# Anderson's bound from overlapping clusters, with boundary terms: one C–C π bond and two C–H σ bonds of allylamine

Allylamine (C₃H₇N, SMILES C=CCN, with its heavy atoms numbered from the left). Bond lengths in Å: C1–C2 1.32; C1–H5, C1–H6 1.08. We keep 6 electrons in 6 atom-centred combinations of RHF/6-31G* orbitals, and freeze the other 26. They are 1 = sp(C1→H5), 2 = s(H5), 3 = p(C1), 4 = p(C2), 5 = sp(C1→H6), 6 = s(H6). Only the Coulomb integrals (pp|qq) and the larger exchange integrals (pq|pq) are kept, and the mean field of the others is included in h. Off-diagonal elements of h that are smaller than 40 millihartree are dropped.

H = Σ h_pq E_pq + ½ Σ (pq|rs) (E_pq E_rs − δ_qr E_ps), where E_pq = a†_p↑ a_q↑ + a†_p↓ a_q↓. It is defined by these rounded integrals, in units of 5 millihartree, with h_pq = h_qp and (pq|rs) = (qp|rs) = (rs|pq). Any others are zero.
h11 = −579, h22 = −420, h33 = −526, h44 = −362, h55 = −578, h66 = −421, h12 = −85, h15 = −17, h26 = −16, h34 = −32, h56 = −85
(11|11) = 164, (11|22) = 101, (11|33) = 121, (11|44) = 64, (11|55) = 130, (11|66) = 75, (22|22) = 163, (22|33) = 75, (22|44) = 46, (22|55) = 75, (22|66) = 51, (33|33) = 119, (33|44) = 68, (33|55) = 121, (33|66) = 75, (44|44) = 123, (44|55) = 64, (44|66) = 46, (55|55) = 163, (55|66) = 101, (66|66) = 163
(13|13) = 13, (15|15) = 13, (35|35) = 13

Proved bounds are rounded outwards, and the gaps between them come from the printed numbers. Means, estimates and other approximate numbers below are rounded one at a time, so a list of them can miss its exact total in the last digit, and one that shows as zero may just be small. The bounds and gains that are used to compare choices come from unrounded coefficients, so a proof with rounded ones can differ from them. Choices that are combined are tuned again together, so their gains do not simply add.

The aim is to bound the lowest energy E of 6 electrons from below. If H is a sum of terms H_c on small clusters, and each has the lowest level e_c, then every H_c − e_c is a sum of squares, and E ≥ Σ e_c. Let z1 = E_11 − 1 be the excess of electrons in orbital 1, S1 its spin, T12 = E_12 + E_21 a hop and P12 = (E_12² + E_21²)/2 a pair hop, and so on.

## A trial state

For an upper bound use a Gutzwiller state ψ. Start from the determinant with these molecular orbitals, given as unnormalized combinations of orbitals 1 to 6:
two electrons in each of (19, 20, 0, 0, 0, 0), (0, 0, 20, 19, 0, 0) and (0, 0, 0, 0, 19, 20)
Expand it in occupations of the original orbitals, and multiply each term by g_p for every doubly occupied p, with g = (1, 0.7, 0.65, 0.65, 1, 0.7).
Summing exactly over its determinants gives ⟨z⟩ ≈ (0.10, −0.10, 0.03, −0.03, 0.10, −0.10) and E ≤ −2021.46.

## Making H short-ranged

Choose a few clusters so that every hop and exchange integral lies in one, preferring those whose couplings are strong and share an orbital: A = {1, 2, 3, 5}, B = {1, 2, 5, 6} and C = {3, 4, 5, 6}. We allow at most three clusters of four orbitals, and stop sooner if an extra one would add little in that respect.
In terms of the z, H has the constant −1692.5, the linear terms −19 z1 + 9.5 z2 − 19.5 z3 − 12.5 z4 − 18.5 z5 + 8.5 z6, and the repulsion ½ Σ J_pq z_p z_q, with J_pq = (pp|qq) − ½ (pq|pq) for p ≠ q and J_pp = (pp|pp). An exchange integral also contributes (pq|pq)(P_pq − 2 S_p·S_q). The repulsion reaches beyond the clusters, so split it into a part that fits inside them and a long-ranged part W(z) that is a sum of squares when the charges add up to zero. The more is kept inside, the less is lost with W. Tuned numerically for clusters that share each term equally, and rounded, the part inside is
35.5 z1² + 53.8 z2² + 8.4 z3² + 39.3 z4² − 6.7 z5² + 33.6 z6² + 26.9 z1 z2 + 21.5 z1 z3 − 3.7 z1 z5 − 11.7 z1 z6 − 32.3 z2 z5 − 15.8 z2 z6 − 5.2 z3 z4 − 1.1 z3 z5 − 22.4 z4 z5 + 0.2 z4 z6 − 35 z5 z6
Exact elimination shows that the rest, W, is nonnegative for charges that add up to zero. So W(z − m) ≥ 0 for m = (0.1, −0.1, 0, 0, 0.1, −0.1), which is near ⟨z⟩ and has the same sum as z. Dropping that square leaves W(z) − W(z − m), which has at most a constant and terms that are linear in z. Since Σ z = 0, we can also take a tuned chemical potential μ = −7.9 from every linear term and put it in the constant, which matters because the number of electrons in a cluster is not fixed. Then
H ≥ −1692.502 − 5.16 z1 + 23.32 z2 − 5.74 z3 + 1.26 z4 − 4.57 z5 + 22.41 z6 + 35.5 z1² + 53.8 z2² + 8.4 z3² + 39.3 z4² − 6.7 z5² + 33.6 z6² + 26.9 z1 z2 + 21.5 z1 z3 − 3.7 z1 z5 − 11.7 z1 z6 − 32.3 z2 z5 − 15.8 z2 z6 − 5.2 z3 z4 − 1.1 z3 z5 − 22.4 z4 z5 + 0.2 z4 z6 − 35 z5 z6 − 85 T12 − 26 S1·S3 + 13 P13 − 17 T15 − 26 S1·S5 + 13 P15 − 16 T26 − 32 T34 − 26 S3·S5 + 13 P35 − 85 T56

## Equal shares

Divide each term about equally among the clusters that contain it:
HA = −2.6 z1 + 11.7 z2 − 2.9 z3 − 1.5 z5 + 17.8 z1² + 26.9 z2² + 4.2 z3² − 2.2 z5² + 13.4 z1 z2 − 42.5 T12 + 21.5 z1 z3 − 26 S1·S3 + 13 P13 − 1.9 z1 z5 − 8.5 T15 − 13 S1·S5 + 6.5 P15 − 16.1 z2 z5 − 0.6 z3 z5 − 13 S3·S5 + 6.5 P35
HB = −2.56 z1 + 11.62 z2 − 1.5 z5 + 11.2 z6 + 17.7 z1² + 26.9 z2² − 2.2 z5² + 16.8 z6² + 13.5 z1 z2 − 42.5 T12 − 1.8 z1 z5 − 8.5 T15 − 13 S1·S5 + 6.5 P15 − 11.7 z1 z6 − 16.2 z2 z5 − 15.8 z2 z6 − 16 T26 − 17.5 z5 z6 − 42.5 T56
HC = −2.84 z3 + 1.26 z4 − 1.57 z5 + 11.21 z6 + 4.2 z3² + 39.3 z4² − 2.3 z5² + 16.8 z6² − 5.2 z3 z4 − 32 T34 − 0.5 z3 z5 − 13 S3·S5 + 6.5 P35 − 22.4 z4 z5 + 0.2 z4 z6 − 17.5 z5 z6 − 42.5 T56

| cluster | lowest level, rounded down, with its three best numbers of electrons |
| --- | --- |
| A | −77.12 with 2 (singlet); −77.16 with 4 (triplet); −77.2 with 6 (singlet) |
| B | −120.01 with 3 (doublet); −143.36 with 4 (singlet); −111.37 with 5 (doublet) |
| C | −85.59 with 3 (doublet); −115.74 with 4 (singlet); −88.75 with 5 (doublet) |

So E ≥ −1692.502 − 77.2 − 143.36 − 115.74 = −2028.802.

## Where the clusters disagree

The bound can be low because we dropped a square, or because the separate ground states of the clusters fail to fit together into one state of all the electrons. To fit, they must at least agree about the orbitals that they share. We compare seven types of operator on those orbitals: charges, squared charges, products of charges, hops, spin couplings, pair hops and hops times charges, by which we mean (z_p + z_q) T_pq. Here are the means in those ground states, for up to three operators of each type, on which they differ most.

| operator | in each cluster | in ψ |
| --- | --- | --- |
| z2 | 0.19 in A, −0.11 in B | −0.10 |
| z3 | 0.99 in A, 0.01 in C | 0.03 |
| z5 | 0.99 in A, 0.09 in B, 0.10 in C | 0.10 |
| z3² | 1.00 in A, 0.33 in C | 0.30 |
| z5² | 0.99 in A, 0.41 in B, 0.42 in C | 0.42 |
| T12 | 1.92 in A, 1.95 in B | 1.96 |
| z1 z5 | −0.18 in A, −0.01 in B | 0.01 |
| T15 | 0.25 in A, −0.14 in B | 0.00 |
| (z1 + z5) T15 | 0.13 in A, −0.02 in B | 0.00 |
| z2 z5 | 0.19 in A, 0.01 in B | −0.01 |
| T25 | −0.20 in A, 0.02 in B | 0.00 |
| (z2 + z5) T25 | −0.12 in A, 0.01 in B | 0.00 |
| z3 z5 | 0.98 in A, −0.03 in C | 0.00 |

Adding x times an operator to one cluster and taking it from another leaves the sum unchanged. To first order it raises the bound by x times the difference of the means, so it should be added where its mean is larger. But that holds only until another level of a cluster becomes its lowest, which can be almost at once, as tuning μ tends to leave two levels nearly tied. So the means are only a guide. Even operators that aren't in H can be moved.

Here is the bound when some types of operator may be moved in the best way, with μ and the split of the repulsion tuned again each time (computed, not proved). With exactly equal shares it is about −2028.57, and all the types together would give about −2023.46. To find which of them matter, add them one at a time, best first. Stop at four, or once all the rest would gain less than 1 millihartree or 8% of the remaining gap to the upper bound. Besides rounding, two things can make a proof fall short of these bounds: its tuning favours small coefficients, and leaves W a safety margin.

Alone: charges, −2028.50; squared charges, −2028.54; products of charges, −2028.35; hops, −2026.98; spin couplings, −2026.80; pair hops, −2027.66; hops times charges, −2028.52. Take the spin couplings.

Adding next: charges, −2026.73; squared charges, −2026.41; products of charges, −2026.21; hops, −2025.06; pair hops, −2025.68; hops times charges, −2026.74. Take the hops.

Adding next: charges, −2024.66; squared charges, −2024.91; products of charges, −2024.80; pair hops, −2024.01; hops times charges, −2025.04. Take the pair hops.

Adding next: charges, −2023.59; squared charges, −2023.96; products of charges, −2023.76; hops times charges, −2023.98. Take the charges.

## A second bound

Tuned again for that choice, and rounded, the part inside is
22.4 z1² + 40 z2² + 1.9 z3² + 51 z4² + 1.6 z5² + 37.8 z6² + 3.4 z1 z3 + 9.1 z1 z5 − 3.3 z1 z6 − 18.1 z2 z3 − 20.6 z2 z5 − 8.5 z2 z6 + 3.5 z3 z5 + 18 z4 z6 − 22.5 z5 z6
Exact elimination shows that the new W is also nonnegative for charges that add up to zero. With the same m, and μ = −7.9,
H ≥ −1692.502 − 5.67 z1 + 22.81 z2 − 6.2 z3 + 0.8 z4 − 5.09 z5 + 21.89 z6 + 22.4 z1² + 40 z2² + 1.9 z3² + 51 z4² + 1.6 z5² + 37.8 z6² + 3.4 z1 z3 + 9.1 z1 z5 − 3.3 z1 z6 − 18.1 z2 z3 − 20.6 z2 z5 − 8.5 z2 z6 + 3.5 z3 z5 + 18 z4 z6 − 22.5 z5 z6 − 85 T12 − 26 S1·S3 + 13 P13 − 17 T15 − 26 S1·S5 + 13 P15 − 16 T26 − 32 T34 − 26 S3·S5 + 13 P35 − 85 T56

Letting the spin couplings, hops, pair hops and charges move, and rounding, gives
HA = −5 z1 + 16.4 z2 − 2.5 z3 − 1.7 z5 + 11.2 z1² + 20 z2² + 0.9 z3² + 0.5 z5² − 64.5 T12 + 23.1 S1·S2 + 3.4 z1 z3 − 26 S1·S3 + 13 P13 + 4.5 z1 z5 − 1.1 T15 − 13 S1·S5 + 7.7 P15 − 18.1 z2 z3 − 10.3 z2 z5 + 0.6 S2·S5 + 1.8 z3 z5 + 0.7 S3·S5 + 0.2 P35
HB = −0.67 z1 + 6.41 z2 − 1.7 z5 + 10.1 z6 + 11.2 z1² + 20 z2² + 0.5 z5² + 18.9 z6² − 20.5 T12 − 23.1 S1·S2 + 4.6 z1 z5 − 15.9 T15 − 13 S1·S5 + 5.3 P15 − 3.3 z1 z6 − 10.3 z2 z5 − 0.6 S2·S5 − 8.5 z2 z6 − 16 T26 − 11.3 z5 z6 − 38 T56 − 4.8 S5·S6
HC = −3.7 z3 + 0.8 z4 − 1.69 z5 + 11.79 z6 + z3² + 51 z4² + 0.6 z5² + 18.9 z6² − 32 T34 + 1.7 z3 z5 − 26.7 S3·S5 + 12.8 P35 + 18 z4 z6 − 11.2 z5 z6 − 47 T56 + 4.8 S5·S6

| cluster | lowest level, rounded down, with its three best numbers of electrons |
| --- | --- |
| A | −126.38 with 4 (singlet); −126.28 with 5 (doublet); −126.25 with 6 (singlet) |
| B | −78.63 with 3 (doublet); −78.64 with 4 (singlet); −72.71 with 5 (doublet) |
| C | −94.93 with 3 (doublet); −126.47 with 4 (singlet); −100.74 with 5 (doublet) |

So E ≥ −1692.502 − 126.38 − 78.64 − 126.47 = −2023.992.

The lower bound is at most 2.54 below the upper bound. Evaluating each nonnegative part in ψ shows where that slack lies.

| part | slack |
| --- | --- |
| the dropped square W(z − m) | 0.11 |
| cluster A, above its lowest level | 1.33 |
| cluster B, above its lowest level | 0.33 |
| cluster C, above its lowest level | 0.76 |
| rounding of the total and of the rows above | 0.01 |

## Result

So, rounding outwards, −2024.00 ≤ E ≤ −2021.46 is proved for this Hamiltonian. The window is 2.54 wide (about 13 millihartree). Diagonalizing in floating point gives E ≈ −2022.93, which isn't part of the proof.

# The same method for one C–C π bond and two C–H σ bonds of allylamine with its C1–H5 and C1–H6 bonds stretched to 1.50 Å

Allylamine (C₃H₇N, SMILES C=CCN, with its heavy atoms numbered from the left), with its C1–H5 and C1–H6 bonds stretched from 1.08 to 1.50 Å. Bond lengths in Å: C1–C2 1.32. We keep 6 electrons in 6 atom-centred combinations of RHF/6-31G* orbitals, and freeze the other 26. They are 1 = sp(C1→H5), 2 = s(H5), 3 = p(C1), 4 = p(C2), 5 = sp(C1→H6), 6 = s(H6). Only the Coulomb integrals (pp|qq) and the larger exchange integrals (pq|pq) are kept, and the mean field of the others is included in h. Off-diagonal elements of h that are smaller than 40 millihartree are dropped.

H = Σ h_pq E_pq + ½ Σ (pq|rs) (E_pq E_rs − δ_qr E_ps), where E_pq = a†_p↑ a_q↑ + a†_p↓ a_q↓. It is defined by these rounded integrals, in units of 5 millihartree, with h_pq = h_qp and (pq|rs) = (qp|rs) = (rs|pq). Any others are zero.
h11 = −528, h22 = −373, h33 = −489, h44 = −350, h55 = −527, h66 = −374, h12 = −45, h15 = −22, h34 = −32, h56 = −46
(11|11) = 149, (11|22) = 81, (11|33) = 115, (11|44) = 63, (11|55) = 116, (11|66) = 59, (22|22) = 145, (22|33) = 62, (22|44) = 41, (22|55) = 59, (22|66) = 40, (33|33) = 121, (33|44) = 68, (33|55) = 115, (33|66) = 62, (44|44) = 124, (44|55) = 63, (44|66) = 41, (55|55) = 149, (55|66) = 81, (66|66) = 145
(13|13) = 12, (15|15) = 10, (35|35) = 12

The aim is to bound the lowest energy E of 6 electrons from below.

## A trial state

For an upper bound use a Gutzwiller state ψ. Start from the determinant with these molecular orbitals, given as unnormalized combinations of orbitals 1 to 6:
two electrons in each of (15, 20, 0, 0, 2, −1), (0, 0, 20, 19, 0, 0) and (2, −1, 0, 0, 15, 20)
Expand it in occupations of the original orbitals, and multiply each term by g_p for every doubly occupied p, with g = (1, 0.5, 0.65, 0.65, 1, 0.5).
Summing exactly over its determinants gives ⟨z⟩ ≈ (0.03, −0.03, 0.03, −0.03, 0.03, −0.03) and E ≤ −1766.56.

## Making H short-ranged

Choose a few clusters so that every hop and exchange integral lies in one, preferring those whose couplings are strong and share an orbital: A = {1, 2, 5, 6}, B = {1, 3, 4, 5} and C = {1, 3, 5, 6}. We allow at most three clusters of four orbitals, and stop sooner if an extra one would add little in that respect.
In terms of the z, H has the constant −1592, the linear terms −30.5 z1 − 17.5 z2 − 18.5 z3 − 12 z4 − 29.5 z5 − 18.5 z6, and the repulsion ½ Σ J_pq z_p z_q, with J_pq = (pp|qq) − ½ (pq|pq) for p ≠ q and J_pp = (pp|pp). An exchange integral also contributes (pq|pq)(P_pq − 2 S_p·S_q). The repulsion reaches beyond the clusters, so split it into a part that fits inside them and a long-ranged part W(z) that is a sum of squares when the charges add up to zero. Tuned numerically for clusters that share each term equally, and rounded, the part inside is
8.2 z1² + 56.3 z2² + 1.8 z3² + 24.3 z4² + 18.2 z5² + 48.8 z6² − 1.4 z1 z2 − 3.1 z1 z3 − 28.1 z1 z4 − 10.7 z1 z5 − 30 z1 z6 − 12.7 z2 z5 + z2 z6 − 28.3 z3 z4 + 13.6 z3 z5 − 11.4 z4 z5 + 1.1 z5 z6
Exact elimination shows that the rest, W, is nonnegative for charges that add up to zero. So W(z − m) ≥ 0 for m = (0, 0, 0, 0, 0, 0), which is near ⟨z⟩ and has the same sum as z. Dropping that square leaves W(z) − W(z − m), which has at most a constant and terms that are linear in z. Since Σ z = 0, we can also take a tuned chemical potential μ = −25.4 from every linear term and put it in the constant, which matters because the number of electrons in a cluster is not fixed. Then
H ≥ −1592 − 5.1 z1 + 7.9 z2 + 6.9 z3 + 13.4 z4 − 4.1 z5 + 6.9 z6 + 8.2 z1² + 56.3 z2² + 1.8 z3² + 24.3 z4² + 18.2 z5² + 48.8 z6² − 1.4 z1 z2 − 3.1 z1 z3 − 28.1 z1 z4 − 10.7 z1 z5 − 30 z1 z6 − 12.7 z2 z5 + z2 z6 − 28.3 z3 z4 + 13.6 z3 z5 − 11.4 z4 z5 + 1.1 z5 z6 − 45 T12 − 24 S1·S3 + 12 P13 − 22 T15 − 20 S1·S5 + 10 P15 − 32 T34 − 24 S3·S5 + 12 P35 − 46 T56

## Equal shares

Divide each term about equally among the clusters that contain it:
HA = −1.7 z1 + 7.9 z2 − 1.4 z5 + 3.5 z6 + 2.7 z1² + 56.3 z2² + 6.1 z5² + 24.4 z6² − 1.4 z1 z2 − 45 T12 − 3.6 z1 z5 − 7.3 T15 − 6.7 S1·S5 + 3.3 P15 − 15 z1 z6 − 12.7 z2 z5 + z2 z6 + 0.6 z5 z6 − 23 T56
HB = −1.7 z1 + 3.5 z3 + 13.4 z4 − 1.4 z5 + 2.7 z1² + 0.9 z3² + 24.3 z4² + 6.1 z5² − 1.6 z1 z3 − 12 S1·S3 + 6 P13 − 28.1 z1 z4 − 3.6 z1 z5 − 7.3 T15 − 6.7 S1·S5 + 3.3 P15 − 28.3 z3 z4 − 32 T34 + 6.8 z3 z5 − 12 S3·S5 + 6 P35 − 11.4 z4 z5
HC = −1.7 z1 + 3.4 z3 − 1.3 z5 + 3.4 z6 + 2.8 z1² + 0.9 z3² + 6 z5² + 24.4 z6² − 1.5 z1 z3 − 12 S1·S3 + 6 P13 − 3.5 z1 z5 − 7.4 T15 − 6.6 S1·S5 + 3.4 P15 − 15 z1 z6 + 6.8 z3 z5 − 12 S3·S5 + 6 P35 + 0.5 z5 z6 − 23 T56

| cluster | lowest level, rounded down, with its three best numbers of electrons |
| --- | --- |
| A | −76.47 with 3 (doublet); −99.6 with 4 (singlet); −75.85 with 5 (doublet) |
| B | −48.31 with 3 (doublet); −48.28 with 4 (singlet); −48.38 with 5 (doublet) |
| C | −38.2 with 2 (singlet); −38.29 with 3 (doublet); −38.37 with 4 (singlet) |

So E ≥ −1592 − 99.6 − 48.38 − 38.37 = −1778.35.

## Where the clusters disagree

The bound can be low because we dropped a square, or because the separate ground states of the clusters fail to fit together into one state of all the electrons. Here are the means in those ground states, for up to three operators of each type, on which they differ most.

| operator | in each cluster | in ψ |
| --- | --- | --- |
| z1 | 0.05 in A, 0.64 in B, 0.62 in C | 0.03 |
| z3 | −0.09 in B, −0.69 in C | 0.03 |
| z5 | 0.04 in A, 0.36 in B, 0.06 in C | 0.03 |
| z1² | 0.35 in A, 0.64 in B, 0.92 in C | 0.35 |
| z3² | 0.32 in B, 1.00 in C | 0.30 |
| z1 z3 | −0.07 in B, −0.92 in C | 0.00 |
| P13 | −0.02 in B, −0.67 in C | 0.00 |
| z1 z5 | −0.04 in A, 0.00 in B, −0.03 in C | −0.02 |
| T15 | 0.19 in A, 0.96 in B, 0.55 in C | 0.37 |
| (z1 + z5) T15 | 0.01 in A, 0.96 in B, 0.32 in C | 0.02 |
| T16 | −0.01 in A, −0.40 in C | −0.01 |
| S1·S6 | −0.01 in A, −0.05 in C | 0.01 |
| (z1 + z6) T16 | 0.03 in A, −0.23 in C | 0.06 |
| S3·S5 | 0.04 in B, 0.00 in C | 0.00 |
| z5 z6 | −0.35 in A, −0.32 in C | −0.32 |
| T56 | 1.89 in A, 1.81 in C | 1.85 |
| S5·S6 | −0.48 in A, −0.45 in C | −0.48 |
| P56 | 0.34 in A, 0.32 in C | 0.32 |
| (z5 + z6) T56 | 0.00 in A, 0.06 in C | 0.00 |

Here is the bound when some types of operator may be moved in the best way, with μ and the split of the repulsion tuned again each time (computed, not proved). With exactly equal shares it is about −1778.20, and all the types together would give about −1769.46.

Alone: charges, −1777.38; squared charges, −1777.13; products of charges, −1777.85; hops, −1775.62; spin couplings, −1776.34; pair hops, −1777.83; hops times charges, −1777.50. Take the hops.

Adding next: charges, −1774.84; squared charges, −1774.07; products of charges, −1774.24; spin couplings, −1773.11; pair hops, −1775.10; hops times charges, −1775.17. Take the spin couplings.

Adding next: charges, −1772.33; squared charges, −1771.84; products of charges, −1771.84; pair hops, −1772.95; hops times charges, −1772.95. Take the squared charges.

Adding next: charges, −1770.91; products of charges, −1771.80; pair hops, −1771.28; hops times charges, −1771.65. Take the charges.

## A second bound

Tuned again for that choice, and rounded, the part inside is
5 z1² + 53.8 z2² + 16 z3² + 38.5 z4² + 34.9 z5² + 53.5 z6² − 7.2 z1 z2 − 3.8 z1 z3 − 28.8 z1 z4 + 2 z1 z5 − 29.4 z1 z6 + 0.8 z2 z5 + 2.4 z2 z6 + 26.4 z3 z5 + 1.4 z4 z5 + 22.6 z5 z6
Exact elimination shows that the new W is also nonnegative for charges that add up to zero. With the same m, and μ = −20,
H ≥ −1592 − 10.5 z1 + 2.5 z2 + 1.5 z3 + 8 z4 − 9.5 z5 + 1.5 z6 + 5 z1² + 53.8 z2² + 16 z3² + 38.5 z4² + 34.9 z5² + 53.5 z6² − 7.2 z1 z2 − 3.8 z1 z3 − 28.8 z1 z4 + 2 z1 z5 − 29.4 z1 z6 + 0.8 z2 z5 + 2.4 z2 z6 + 26.4 z3 z5 + 1.4 z4 z5 + 22.6 z5 z6 − 45 T12 − 24 S1·S3 + 12 P13 − 22 T15 − 20 S1·S5 + 10 P15 − 32 T34 − 24 S3·S5 + 12 P35 − 46 T56

Letting the hops, spin couplings, squared charges and charges move, and rounding, gives
HA = −8.3 z1 + 2.5 z2 − 3.2 z5 − 1.5 z6 + 1.9 z1² + 53.8 z2² + 11.6 z5² + 10.2 z6² − 7.2 z1 z2 − 45 T12 + 0.7 z1 z5 − 10 T15 − 11.2 S1·S5 + 3.3 P15 − 14.7 z1 z6 + 0.4 T16 + 0.8 z2 z5 + 2.4 z2 z6 + 11.3 z5 z6 − 4 T56 − 5.8 S5·S6
HB = −1.1 z1 + 2 z3 + 8 z4 − 0.5 z5 + 1.9 z1² + 13 z3² + 38.5 z4² + 1.1 z5² − 1.9 z1 z3 − 24.3 S1·S3 + 6 P13 − 28.8 z1 z4 + 0.7 z1 z5 − 0.9 T15 + 1.1 S1·S5 + 3.3 P15 − 32 T34 + 13.2 z3 z5 − 10.2 S3·S5 + 6 P35 + 1.4 z4 z5
HC = −1.1 z1 − 0.5 z3 − 5.8 z5 + 3 z6 + 1.2 z1² + 3 z3² + 22.2 z5² + 43.3 z6² − 1.9 z1 z3 + 0.3 S1·S3 + 6 P13 + 0.6 z1 z5 − 11.1 T15 − 9.9 S1·S5 + 3.4 P15 − 14.7 z1 z6 − 0.4 T16 + 13.2 z3 z5 − 13.8 S3·S5 + 6 P35 + 11.3 z5 z6 − 42 T56 + 5.8 S5·S6

| cluster | lowest level, rounded down, with its three best numbers of electrons |
| --- | --- |
| A | −57.41 with 3 (doublet); −67.45 with 4 (triplet); −62.99 with 5 (doublet) |
| B | −45.13 with 2 (singlet); −45.1 with 4 (singlet); −45.08 with 5 (doublet) |
| C | −66.53 with 4 (singlet); −66.53 with 5 (doublet); −66.44 with 6 (singlet) |

So E ≥ −1592 − 67.45 − 45.13 − 66.53 = −1771.11.

The lower bound is at most 4.55 below the upper bound.

| part | slack |
| --- | --- |
| the dropped square W(z − m) | 0.07 |
| cluster A, above its lowest level | 0.36 |
| cluster B, above its lowest level | 2.55 |
| cluster C, above its lowest level | 1.57 |

## Result

So −1771.11 ≤ E ≤ −1766.56 is proved for this Hamiltonian. The window is 4.55 wide (about 23 millihartree). Diagonalizing in floating point gives E ≈ −1768.57, which isn't part of the proof.

# The same method for 6 electrons in 6 orbitals of allylamine with its C1–H5 and C1–H6 bonds stretched to 2.65 Å

Allylamine (C₃H₇N, SMILES C=CCN, with its heavy atoms numbered from the left), with its C1–H5 and C1–H6 bonds stretched from 1.08 to 2.65 Å. Bond lengths in Å: C1–C2 1.32. We keep 6 electrons in 6 atom-centred combinations of RHF/6-31G* orbitals, and freeze the other 26. They are 1 = sp(C1), 2 = p(C1), 3 = p(C2), 4 = s(H5), 5 = s(H6), 6 = p′(C1). Only the Coulomb integrals (pp|qq) and the larger exchange integrals (pq|pq) are kept, and the mean field of the others is included in h.

H = Σ h_pq E_pq + ½ Σ (pq|rs) (E_pq E_rs − δ_qr E_ps), where E_pq = a†_p↑ a_q↑ + a†_p↓ a_q↓. It is defined by these rounded integrals, in units of 5 millihartree, with h_pq = h_qp and (pq|rs) = (qp|rs) = (rs|pq). Any others are zero.
h11 = −477, h22 = −428, h33 = −322, h44 = −279, h55 = −280, h66 = −424, h14 = −10, h15 = −10, h23 = −32, h46 = 11, h56 = −11
(11|11) = 130, (11|22) = 110, (11|33) = 56, (11|44) = 44, (11|55) = 44, (11|66) = 110, (22|22) = 122, (22|33) = 68, (22|44) = 40, (22|55) = 40, (22|66) = 108, (33|33) = 123, (33|44) = 30, (33|55) = 30, (33|66) = 67, (44|44) = 123, (44|55) = 24, (44|66) = 42, (55|55) = 123, (55|66) = 42, (66|66) = 119
(12|12) = 17, (16|16) = 18, (26|26) = 6

The aim is to bound the lowest energy E of 6 electrons from below.

## A trial state

For an upper bound use a Gutzwiller state ψ. Start from the determinant with these molecular orbitals, given as unnormalized combinations of orbitals 1 to 6:
two electrons in each of (1, 0, 0, 1, 1, 0), (0, 1, 1, 0, 0, 0) and (0, 0, 0, −5, 5, 1)
Expand it in occupations of the original orbitals, and multiply each term by g_p for every doubly occupied p, with g = (1, 0.7, 0.7, 0.1, 0.1, 1).
Summing exactly over its determinants gives ⟨z⟩ ≈ (0.76, 0.00, 0.00, 0.00, 0.00, −0.76) and E ≤ −1459.83.

## Making H short-ranged

Choose a few clusters so that every hop and exchange integral lies in one, preferring those whose couplings are strong and share an orbital: A = {1, 2, 3, 6}, B = {1, 2, 4, 5} and C = {1, 4, 5, 6}. We allow at most three clusters of four orbitals, and stop sooner if an extra one would add little in that respect.
In terms of the z, H has the constant −1375.5, the linear terms −65.5 z1 − 12.5 z2 − 9.5 z3 − 37.5 z4 − 38.5 z5 − 7.5 z6, and the repulsion ½ Σ J_pq z_p z_q, with J_pq = (pp|qq) − ½ (pq|pq) for p ≠ q and J_pp = (pp|pp). An exchange integral also contributes (pq|pq)(P_pq − 2 S_p·S_q). The repulsion reaches beyond the clusters, so split it into a part that fits inside them and a long-ranged part W(z) that is a sum of squares when the charges add up to zero. Tuned numerically for clusters that share each term equally, and rounded, the part inside is
16.1 z1² + 2.6 z2² + 32.4 z3² + 60.5 z4² + 60.5 z5² − 4 z6² − 5.6 z1 z2 − 21.9 z1 z3 − 5.8 z1 z4 − 5.8 z1 z5 − 11.3 z1 z6 − 19.3 z2 z3 − 19.3 z2 z4 − 19.3 z2 z5 − 16.8 z2 z6 − 25.5 z3 z6 + 22.1 z4 z5 − 22.4 z4 z6 − 22.4 z5 z6
Exact elimination shows that the rest, W, is nonnegative for charges that add up to zero. So W(z − m) ≥ 0 for m = (0.8, 0, 0, 0, 0, −0.8), which is near ⟨z⟩ and has the same sum as z. Dropping that square leaves W(z) − W(z − m), which has at most a constant and terms that are linear in z. Since Σ z = 0, we can also take a tuned chemical potential μ = −30.3 from every linear term and put it in the constant, which matters because the number of electrons in a cluster is not fixed. Then
H ≥ −1375.564 − 46.8 z1 + 6.04 z2 + 9.12 z3 − 18.88 z4 − 19.88 z5 + 11.04 z6 + 16.1 z1² + 2.6 z2² + 32.4 z3² + 60.5 z4² + 60.5 z5² − 4 z6² − 5.6 z1 z2 − 21.9 z1 z3 − 5.8 z1 z4 − 5.8 z1 z5 − 11.3 z1 z6 − 19.3 z2 z3 − 19.3 z2 z4 − 19.3 z2 z5 − 16.8 z2 z6 − 25.5 z3 z6 + 22.1 z4 z5 − 22.4 z4 z6 − 22.4 z5 z6 − 34 S1·S2 + 17 P12 − 10 T14 − 10 T15 − 36 S1·S6 + 18 P16 − 32 T23 − 12 S2·S6 + 6 P26 + 11 T46 − 11 T56

## Equal shares

Divide each term about equally among the clusters that contain it:
HA = −15.6 z1 + 3 z2 + 9.12 z3 + 5.5 z6 + 5.4 z1² + 1.3 z2² + 32.4 z3² − 2 z6² − 2.8 z1 z2 − 17 S1·S2 + 8.5 P12 − 21.9 z1 z3 − 5.7 z1 z6 − 18 S1·S6 + 9 P16 − 19.3 z2 z3 − 32 T23 − 16.8 z2 z6 − 12 S2·S6 + 6 P26 − 25.5 z3 z6
HB = −15.6 z1 + 3.04 z2 − 9.4 z4 − 9.9 z5 + 5.4 z1² + 1.3 z2² + 30.3 z4² + 30.3 z5² − 2.8 z1 z2 − 17 S1·S2 + 8.5 P12 − 2.9 z1 z4 − 5 T14 − 2.9 z1 z5 − 5 T15 − 19.3 z2 z4 − 19.3 z2 z5 + 11.1 z4 z5
HC = −15.6 z1 − 9.48 z4 − 9.98 z5 + 5.54 z6 + 5.3 z1² + 30.2 z4² + 30.2 z5² − 2 z6² − 2.9 z1 z4 − 5 T14 − 2.9 z1 z5 − 5 T15 − 5.6 z1 z6 − 18 S1·S6 + 9 P16 + 11 z4 z5 − 22.4 z4 z6 + 11 T46 − 22.4 z5 z6 − 11 T56

| cluster | lowest level, rounded down, with its three best numbers of electrons |
| --- | --- |
| A | −56.92 with 0 (singlet); −56.76 with 4 (singlet); −56.96 with 6 (singlet) |
| B | −12.01 with 4 (singlet); −11.97 with 5 (quartet); −11.99 with 6 (singlet) |
| C | −25.48 with 4 (singlet); −25.09 with 5 (doublet); −24.43 with 6 (singlet) |

So E ≥ −1375.564 − 56.96 − 12.01 − 25.48 = −1470.014.

## Where the clusters disagree

The bound can be low because we dropped a square, or because the separate ground states of the clusters fail to fit together into one state of all the electrons. Here are the means in those ground states, for up to three operators of each type, on which they differ most.

| operator | in each cluster | in ψ |
| --- | --- | --- |
| z1 | 1.00 in A, 0.89 in B, 0.46 in C | 0.76 |
| z2 | −0.14 in A, −0.91 in B | 0.00 |
| z6 | 1.00 in A, −0.44 in C | −0.76 |
| z1² | 1.00 in A, 0.98 in B, 0.55 in C | 0.77 |
| z2² | 0.34 in A, 1.00 in B | 0.33 |
| z6² | 1.00 in A, 0.54 in C | 0.77 |
| z1 z2 | −0.15 in A, −0.98 in B | 0.00 |
| P12 | −0.04 in A, −0.40 in B | 0.00 |
| z1 z4 | 0.00 in B, −0.06 in C | −0.03 |
| T14 | 0.21 in B, 0.86 in C | 0.54 |
| S1·S4 | −0.01 in B, −0.21 in C | −0.11 |
| P14 | 0.00 in B, 0.05 in C | 0.01 |
| (z1 + z4) T14 | 0.19 in B, 0.24 in C | 0.28 |
| T15 | 0.21 in B, 0.86 in C | 0.54 |
| S1·S5 | −0.01 in B, −0.21 in C | −0.11 |
| (z1 + z5) T15 | 0.19 in B, 0.24 in C | 0.28 |
| z1 z6 | 0.99 in A, −0.43 in C | −0.71 |
| P16 | 0.00 in A, −0.19 in C | −0.06 |
| T45 | −0.09 in B, −0.40 in C | −0.39 |
| S4·S5 | −0.73 in B, −0.23 in C | −0.49 |
| (z4 + z5) T45 | −0.02 in B, 0.01 in C | 0.00 |

Here is the bound when some types of operator may be moved in the best way, with μ and the split of the repulsion tuned again each time (computed, not proved). With exactly equal shares it is about −1469.73, and all the types together would give about −1462.95.

Alone: charges, −1465.52; squared charges, −1465.69; products of charges, −1465.29; hops, −1468.72; spin couplings, −1468.89; pair hops, −1468.10; hops times charges, −1469.69. Take the products of charges.

Adding next: charges, −1464.49; squared charges, −1464.56; hops, −1465.19; spin couplings, −1464.82; pair hops, −1465.25; hops times charges, −1465.26. Take the charges.

Adding next: squared charges, −1464.00; hops, −1464.31; spin couplings, −1464.16; pair hops, −1464.25; hops times charges, −1464.43. Take the squared charges.

Adding next: hops, −1463.94; spin couplings, −1463.89; pair hops, −1463.17; hops times charges, −1463.99. Take the pair hops.

## A second bound

Tuned again for that choice, and rounded, the part inside is
9.9 z1² + 17.5 z2² + 34.8 z3² + 58.1 z4² + 58.1 z5² + 10.4 z6² + 3.1 z1 z2 − 25.7 z1 z3 − 14.4 z1 z4 − 14.4 z1 z5 − 3.1 z1 z6 − 2.1 z2 z3 − 6.8 z2 z4 − 6.8 z2 z5 + 12.5 z2 z6 − 8.7 z3 z6 + 17.3 z4 z5 − 10.4 z4 z6 − 10.4 z5 z6
Exact elimination shows that the new W is also nonnegative for charges that add up to zero. With the same m, and μ = −39.1,
H ≥ −1375.564 − 21.52 z1 + 31.32 z2 + 34.4 z3 + 6.4 z4 + 5.4 z5 + 36.32 z6 + 9.9 z1² + 17.5 z2² + 34.8 z3² + 58.1 z4² + 58.1 z5² + 10.4 z6² + 3.1 z1 z2 − 25.7 z1 z3 − 14.4 z1 z4 − 14.4 z1 z5 − 3.1 z1 z6 − 2.1 z2 z3 − 6.8 z2 z4 − 6.8 z2 z5 + 12.5 z2 z6 − 8.7 z3 z6 + 17.3 z4 z5 − 10.4 z4 z6 − 10.4 z5 z6 − 34 S1·S2 + 17 P12 − 10 T14 − 10 T15 − 36 S1·S6 + 18 P16 − 32 T23 − 12 S2·S6 + 6 P26 + 11 T46 − 11 T56

Letting the products of charges, charges, squared charges and pair hops move, and rounding, gives
HA = −6.6 z1 + 32.2 z2 + 34.4 z3 + 4.8 z6 + 3.3 z1² + 17.4 z2² + 34.8 z3² + 1.6 z6² + 1.7 z1 z2 − 17 S1·S2 + 17 P12 − 25.7 z1 z3 − 1.5 z1 z6 − 18 S1·S6 + 4 P16 − 2.1 z2 z3 − 32 T23 + 12.5 z2 z6 − 12 S2·S6 + 6 P26 − 8.7 z3 z6
HB = −1.4 z1 − 0.88 z2 + 7 z4 + 6.8 z5 − 7.8 z1² + 0.1 z2² + 14.4 z4² + 14.3 z5² + 1.4 z1 z2 − 17 S1·S2 − 5.3 z1 z4 − 5 T14 + 4.1 P14 − 5.3 z1 z5 − 5 T15 + 4.2 P15 − 6.8 z2 z4 − 6.8 z2 z5 + 8.7 z4 z5
HC = −13.52 z1 − 0.6 z4 − 1.4 z5 + 31.52 z6 + 14.4 z1² + 43.7 z4² + 43.8 z5² + 8.8 z6² − 9.1 z1 z4 − 5 T14 − 4.1 P14 − 9.1 z1 z5 − 5 T15 − 4.2 P15 − 1.6 z1 z6 − 18 S1·S6 + 14 P16 + 8.6 z4 z5 − 10.4 z4 z6 + 11 T46 − 10.4 z5 z6 − 11 T56

| cluster | lowest level, rounded down, with its three best numbers of electrons |
| --- | --- |
| A | −48.35 with 4 (singlet); −48.42 with 5 (doublet); −48.39 with 6 (singlet) |
| B | −10.98 with 3 (doublet); −11.02 with 4 (singlet); −11.01 with 5 (doublet) |
| C | −28.47 with 3 (doublet); −28.38 with 4 (singlet); −14.16 with 5 (doublet) |

So E ≥ −1375.564 − 48.42 − 11.02 − 28.47 = −1463.474.

The lower bound is at most 3.65 below the upper bound.

| part | slack |
| --- | --- |
| the dropped square W(z − m) | 0.06 |
| cluster A, above its lowest level | 1.31 |
| cluster B, above its lowest level | 0.93 |
| cluster C, above its lowest level | 1.35 |

## Result

So, rounding outwards, −1463.48 ≤ E ≤ −1459.83 is proved for this Hamiltonian. The window is 3.65 wide (about 18 millihartree). Diagonalizing in floating point gives E ≈ −1462.63, which isn't part of the proof.